Blume–Emery–Griffiths model on the fcc lattice, with J₁, J₃, K₁ and D

The infinite fcc lattice consists of the integer points (x, y, z) with x + y + z even, with metric R² = x² + y² + z². Each site has a spin S = 0 or ±1, and H = Σ J SᵢSⱼ + Σ K Sᵢ²Sⱼ² + Σ D Sᵢ², counting each pair once, with couplings labelled by symmetry class.

class | R² | example | pairs per site
1 | 2 | (0,0,0) to (1,1,0) | 6
3 | 6 | (0,0,0) to (2,1,1) | 12

Bound the ground-state energy per site, E₀, for (J₁, J₃, K₁, D) = (3, 1, 2, 3), (2, −1, 2, 3), (3, −1, 1, −1), (−5, 1, 2, 6), (−4, 2, 4, −3), (−4, 2, −3, −3) and (20, −21, 20, 15).

With spatial averages Q = ⟨S²⟩, C = ⟨SᵢSⱼ⟩ and X = ⟨Sᵢ²Sⱼ²⟩, the energy per site is E = 6J₁C₁ + 12J₃C₃ + 6K₁X₁ + DQ. An inequality that holds in every state of a small cluster can be averaged over all the cluster's symmetry images. That makes it a linear constraint on these moments in any configuration, periodic or not. Below, a, b, c, … are the values on a cluster's sites, in order, and brackets give the classes of their pairs. Each step adds a constraint that the last optimum violates, and minimizes E again. The steps were picked from a wider search, with the final certificate known.

For (3, 1, 2, 3), E = 3Q + 18C₁ + 12C₃ + 12X₁. Term by term, E ≥ −30 at the moments (Q, C₁, C₃, X₁) = (0, −1, −1, 0).
On the pair a (0,0,0), b (1,1,0) [in class 1], ab + a²b² ≥ 0 in all 3² states, so L₁ = C₁ + X₁ ≥ 0. It was −1 at the last optimum; now linear programming gives E ≥ −18 at (0, −1, −1, 1).
On the sites of L₁, a² + b² − 2a²b² ≥ 0 in all 3² states, so L₂ = Q − X₁ ≥ 0. It was −1; now E ≥ −15 at (1, −1, −1, 1).
On the equilateral triangle a (1,2,−1), b (0,0,0), c (2,1,1) [all pairs in class 3], ab + ac + bc ≥ −1 in all 3³ states, so L₃ = 1 + 3C₃ ≥ 0. It was −2; now E ≥ −7 at (1, −1, −1/3, 1).
On (0,0,0), (1,1,0), (1,0,1) [all pairs in class 1], 2a² + 2b² + 2c² + 3ab + 3ac + 3bc − a²b² − a²c² − b²c² ≥ 0 in all 3³ states, so L₄ = 2Q + 3C₁ − X₁ ≥ 0. It was −2; now E ≥ −4 at (0, 0, −1/3, 0).
On the tetrahedron a (0,−1,−1), b (2,0,0), c (1,1,0), d (1,0,1), add these lines, whose means follow the arrows:
  2a² → 2Q
  bc + bd + cd → 3C₁
  2(ab + ac + ad) → 6C₃
  b²c² + b²d² + c²d² → 3X₁
Over 3⁴ states the least sum is 0, so L₅ = 2Q + 3C₁ + 6C₃ + 3X₁ ≥ 0. It was −2, but (1, −1/2, −1/3, 1/2) still reaches −4.
On the sites of L₄, −a² − b² − c² + a²b² + a²c² + b²c² ≥ −1 in all 3³ states, so L₆ = 1 − 3Q + 3X₁ ≥ 0. It was −1/2; now E ≥ −8/3 at (2/3, −1/3, −2/9, 1/3).
On the regular tetrahedron a (0,0,0), b (1,1,0), c (1,0,1), d (0,1,1), add:
  a² + b² + c² + d² → 4Q
  2(ab + ac + ad + bc + bd + cd) → 12C₁
Over 3⁴ states the least sum is 0, so L₇ = Q + 3C₁ ≥ 0. It was −1/3; now E ≥ −3/2 at (1/2, −1/6, −1/6, 1/6).
The certificate is E + 3/2 = (3/2)L₁ + 2L₅ + (3/2)L₆ + (7/2)L₇, in which no term is negative. From above, a search of periodic cells suggests S = −1 at (0,0,0); S = +1 at (0,1,1); otherwise S = 0, with periods (2,0,0), (0,2,0), (0,0,2) (4-site cell). Per cell SᵢSⱼ sums to −4 over 24 and −8 over 48 pairs, which matches the optimum, so E₀ = −3/2.
Relative to the ordering energy (a uniformly random configuration’s energy minus this one’s), 22/3 + 3/2 = 53/6, the gap went 323%, 187%, 153%, 62%, 28%, 28%, 13%, 0, and dropping one constraint reopens it to 1.9% (L₁), 28% (L₅), 17% (L₆) or 13% (L₇). For general couplings the multipliers are (18K₁ + 3D − 6J₁ − 24J₃)/2 on L₁, 2J₃ on L₅, (2J₁ + 4J₃ − 2K₁ − D)/2 on L₆ and (6J₁ + 4J₃ − 6K₁ − D)/2 on L₇. Varying J₃ alone, the proof holds for 1/4 ≤ J₃ ≤ 9/8. Below 1/4 the structure is beaten by S = 0 everywhere, with moments (0, 0, 0, 0).

For (2, −1, 2, 3), E = 3Q + 12C₁ − 12C₃ + 12X₁. With L₁ to L₇, E ≥ −12 at (0, 0, 1, 0).
On (0,0,0), (2,1,1) [in class 3], the integer N = a−b has ⟨N⟩ = 0 and ⟨N²⟩ = 2Q − 2C₃, so N(N−1) ≥ 0 gives L₈ = Q − C₃ ≥ 0. It was −1; now E ≥ −5 at (1, −1/3, 1, 2/3).
On (2,0,0), (1,1,0), (0,−1,1) [ab in class 1; ac, bc in 3], (a+b−2c)(a+b−2c−1) ≥ 0 gives L₉ = 3Q + C₁ − 4C₃ ≥ 0. It was −4/3; now E ≥ −5/2 at (1/2, −1/6, 1/3, 1/6).
On the sites of L₅, add:
  2a² → 2Q
  bc + bd + cd → 3C₁
  −2(ab + ac + ad) → −6C₃
  b²c² + b²d² + c²d² → 3X₁
Over 3⁴ states the least sum is 0, so L₁₀ = 2Q + 3C₁ − 6C₃ + 3X₁ ≥ 0. It was −1; now E ≥ −1/2 at (1/2, −1/6, 1/6, 1/6).
The certificate is E + 1/2 = (9/2)L₁ + (1/2)L₆ + (1/2)L₇ + 2L₁₀. Take S = −1 where 2x + z ≡ 0 mod 4; S = +1 for 2; otherwise S = 0 (4-site cell). Per cell SᵢSⱼ sums to −4 over 24 and 8 over 48 pairs, which matches the optimum, so E₀ = −1/2.
Relative to the ordering energy, 22/3 + 1/2 = 47/6, the gap went 147%, 57%, 26%, 0, and dropping one constraint reopens it to 6.4% (L₁), 6.4% (L₆), 2.1% (L₇) or 26% (L₁₀). As C₃ = 1/6 + L₁ − (1/6)L₆ − (1/6)L₇ − (1/6)L₁₀, any configuration within ε of E₀ has 1/6 − (1/3)ε ≤ C₃ ≤ 1/6 + (2/9)ε.

For (3, −1, 1, −1), E = −Q + 18C₁ − 12C₃ + 6X₁. With L₁ to L₁₀, E ≥ −9 at (1, −1/3, 2/3, 1).
On the sites of L₅, add:
  −(b² + c² + d²) → −3Q
  bc + bd + cd → 3C₁
  −(ab + ac + ad) → −3C₃
  b²c² + b²d² + c²d² → 3X₁
Over 3⁴ states the least sum is −2, so L₁₁ = 2 − 3Q + 3C₁ − 3C₃ + 3X₁ ≥ 0. It was −1; now E ≥ −6 at (2/3, −2/9, 4/9, 2/3).
On the sites of L₅, add:
  6a² + 2(b² + c² + d²) → 12Q
  3(bc + bd + cd) → 9C₁
  −6(ab + ac + ad) → −18C₃
  −(b²c² + b²d² + c²d²) → −3X₁
Over 3⁴ states the least sum is 0, so L₁₂ = 4Q + 3C₁ − 6C₃ − X₁ ≥ 0. It was −4/3; now E ≥ −5 at (1, −1/3, 1/3, 1).
The certificate is E + 5 = (31/11)L₇ + (26/11)L₁₁ + (9/11)L₁₂ + (3/11)(1 − X₁). Take S = −1 where 2x + z ≡ 0, 1 mod 4; otherwise S = +1 (4-site cell). Per cell SᵢSⱼ sums to −8 over 24 and 16 over 48 pairs, which matches the optimum, so E₀ = −5.
Relative to the ordering energy, 2 + 5 = 7, the gap went 57%, 14%, 0, and dropping one constraint reopens it to 7.1% (L₇), 38% (L₁₁) or 14% (L₁₂). The simpler choice of S = 0 everywhere has moments (0, 0, 0, 0), so the certificate's nonzero terms are L₁₁ = 2 and 1 − X₁ = 1, and it lies (26/11)·2 + (3/11)·1 = 5 above the lower bound.

For (−5, 1, 2, 6), E = 6Q − 30C₁ + 12C₃ + 12X₁. With L₁ to L₁₂, E ≥ −34 at (0, 1, −1/3, 0).
On the sites of L₁, (b−a)(b−a−1) ≥ 0 gives L₁₃ = Q − C₁ ≥ 0. It was −1; now E ≥ −20 at (1, 1, −1/3, 2/3).
On the sites of L₁, −ab + a²b² ≥ 0 in all 3² states, so L₁₄ = −C₁ + X₁ ≥ 0. It was −1/3; now E ≥ −16 at (1, 1, −1/3, 1).
On the rhombus a (0,0,0), b (1,1,0), c (−1,0,1), d (0,1,1), add:
  4(b² + c²) + 2(a² + d²) → 12Q
  2ad − 5(ab + ac + bd + cd) → −18C₁
  8bc → 8C₃
  2a²d² − (a²b² + a²c² + b²d² + c²d²) → −2X₁
Over 3⁴ states the least sum is 0, so L₁₅ = 6Q − 9C₁ + 4C₃ − X₁ ≥ 0. It was −16/3; now E ≥ −4 at (1/2, 1/6, −1/3, 1/6).
On a (1,2,−1), b (0,0,0), c (2,0,0), d (1,1,0), e (0,1,1), f (2,1,1), add:
  4d² + 2a² + b² + c² + e² + f² → 10Q
  −3(bd + cd + de + df) − 6ad → −18C₁
  2(ab + ac + ae + af + bf + ce) → 12C₃
Over 3⁶ states the least sum is 0, so L₁₆ = 5Q − 9C₁ + 6C₃ ≥ 0. It was −1, but (1, 2/3, 1/6, 2/3) still reaches −4.
On the sites of L₁₅, add:
  −2(b² + c²) − 4(a² + d²) → −12Q
  ad − 2(ab + ac + bd + cd) → −7C₁
  2bc → 2C₃
  3a²d² + 2(a²b² + a²c² + b²d² + c²d²) → 11X₁
Over 3⁴ states the least sum is −6, so L₁₇ = 6 − 12Q − 7C₁ + 2C₃ + 11X₁ ≥ 0. It was −3; now E ≥ −8/3 at (2/3, 4/9, 1/9, 4/9).
The certificate is E + 8/3 = (71/9)L₁₄ + (7/9)L₁₅ + (4/3)L₁₆ + (4/9)L₁₇. Take S = −1 where z ≡ 0, 1 mod 6; S = +1 for 3, 4; otherwise S = 0 (6-site cell). Per cell SᵢSⱼ sums to 16 over 36 and 8 over 72 pairs, which matches the optimum, so E₀ = −8/3.
Relative to the ordering energy, 28/3 + 8/3 = 12, the gap went 261%, 144%, 111%, 11%, 11%, 0, and dropping one constraint reopens it to 19% (L₁₄), 7.8% (L₁₅), 11% (L₁₆) or 11% (L₁₇). The simpler choice of S = −1 where z ≡ 0 mod 4; S = +1 for 2; otherwise S = 0 (4-site cell) has moments (1/2, 1/6, −1/6, 1/6), so the certificate's nonzero terms are L₁₅ = 2/3 and L₁₇ = 1/3, and it lies (7/9)·(2/3) + (4/9)·(1/3) = 2/3 above the lower bound.

For (−4, 2, 4, −3), E = −3Q − 24C₁ + 24C₃ + 24X₁. With L₁ to L₁₇, E ≥ −79/12 at (5/12, 1/12, −2/9, 1/12).
On the sites of L₁₆, add:
  2a² + b² + c² + e² + f² → 6Q
  −(bd + cd + de + df) − 2ad → −6C₁
  2(ab + ac + ae + af + bf + ce) → 12C₃
Over 3⁶ states the least sum is 0, so L₁₈ = Q − C₁ + 2C₃ ≥ 0. It was −1/9; now E ≥ −11/2 at (1/2, 1/6, −1/6, 1/6).
The certificate is E + 11/2 = (11/2)L₆ + (15/2)L₁₄ + (3/4)L₁₆ + (39/4)L₁₈. Take S = −1 where z ≡ 0 mod 4; S = +1 for 2; otherwise S = 0 (4-site cell). Per cell SᵢSⱼ sums to 4 over 24 and −8 over 48 pairs, which matches the optimum, so E₀ = −11/2.
Relative to the ordering energy, 26/3 + 11/2 = 85/6, the gap went 7.6%, 0, and dropping one constraint reopens it to 7.7% (L₆), 5.9% (L₁₄), 0.88% (L₁₆) or 7.6% (L₁₈). For general couplings the multipliers are (4J₃ − 2J₁ − 2K₁ − D)/2 on L₆, (6J₁ − 12J₃ + 18K₁ + 3D)/2 on L₁₄, (−6J₁ − 6K₁ − D)/4 on L₁₆ and (18J₁ + 24J₃ + 18K₁ + 3D)/4 on L₁₈. Varying K₁ alone, the proof holds for 19/6 ≤ K₁ ≤ 9/2.

For (−4, 2, −3, −3), E = −3Q − 24C₁ + 24C₃ − 18X₁. With L₁ to L₁₈, E ≥ −37 at (1, 1/3, −1/3, 1).
The certificate is E + 37 = (8/3)L₃ + (8/3)L₁₆ + (49/3)(1 − Q) + 18(1 − X₁). Take S = −1 where z ≡ 0, 1 mod 4; otherwise S = +1 (4-site cell). Per cell SᵢSⱼ sums to 8 over 24 and −16 over 48 pairs, which matches the optimum, so E₀ = −37.
Relative to the ordering energy, −10 + 37 = 27, dropping one constraint reopens the gap to 4.2% (L₁₆). Dropping just L₃ costs nothing. For general couplings the multipliers are (4J₁ + 12J₃)/3 on L₃, −2J₁/3 on L₁₆, (−10J₁ − 3D)/3 on (1 − Q) and −6K₁ on (1 − X₁). Varying D alone, the proof holds for D ≤ 40/3.

For (20, −21, 20, 15), E = 15Q + 120C₁ − 252C₃ + 120X₁. With L₁ to L₁₈, E ≥ −50 at (2/3, 1/3, 5/9, 1/3).
On the octahedron a (1,0,−1), b (0,1,−1), c (0,0,0), d (2,2,0), e (2,1,1), f (1,2,1) [ab, ac, bc, de, df, ef in 1; ad, ae, bd, bf, ce, cf in 3; af, be, cd in a further class 4, with R² = 8], N = a+b+c−d−e−f has ⟨N⟩ = 0 and ⟨N²⟩ = 6Q + 12C₁ − 12C₃ − 6C₄, so N(N−1) ≥ 0 gives Q + 2C₁ − 2C₃ − C₄ ≥ 0. On a (0,0,0), b (2,0,0), c (1,1,0), d (2,2,0), e (0,1,1), f (1,2,1), g (1,1,2) [ac, ae, bc, cd, ce, cf, df, ef, eg, fg in 1; ab, bd, cg in a further class 2, with R² = 4; af, ag, be, bf, bg, de, dg in 3; ad in 4], N = e+f+2g−a−b−c−d has ⟨N⟩ = 0 and ⟨N²⟩ = 10Q + 8C₁ − 20C₃ + 2C₄, so N(N−1) ≥ 0 gives 5Q + 4C₁ − 10C₃ + C₄ ≥ 0. Adding these two cancels C₄ and leaves 6Q + 6C₁ − 12C₃ ≥ 0, or L₁₉ = Q + C₁ − 2C₃ ≥ 0. It was −1/9; now E ≥ −73/2 at (1/2, 1/6, 1/3, 1/6).
The certificate is E + 73/2 = (73/2)L₆ + (3/2)L₁₀ + 6L₁₄ + (243/2)L₁₉. Take S = +1 where 2x + z ≡ 0, 1 mod 4; otherwise S = 0 (4-site cell). Per cell SᵢSⱼ sums to 4 over 24 and 16 over 48 pairs, which matches the optimum, so E₀ = −73/2.
Relative to the ordering energy, 190/3 + 73/2 = 599/6, the gap went 14%, 0, and dropping one constraint reopens it to 11% (L₆), 0.50% (L₁₀), 1.3% (L₁₄) or 14% (L₁₉). For general couplings the multipliers are (−2J₁ − 8J₃ − 2K₁ − D)/2 on L₆, (6J₁ + 12J₃ + 6K₁ + D)/2 on L₁₀, −6J₁ − 6J₃ on L₁₄ and (−18J₁ − 48J₃ − 18K₁ − 3D)/2 on L₁₉. Varying J₃ alone, the proof holds for −85/4 ≤ J₃ ≤ −20. Above −20 the structure is beaten by S = −1 where 2x + z ≡ 0 mod 4; S = +1 for 2; otherwise S = 0 (4-site cell), with moments (1/2, −1/6, 1/6, 1/6).

The searches whose results were kept took 1 s.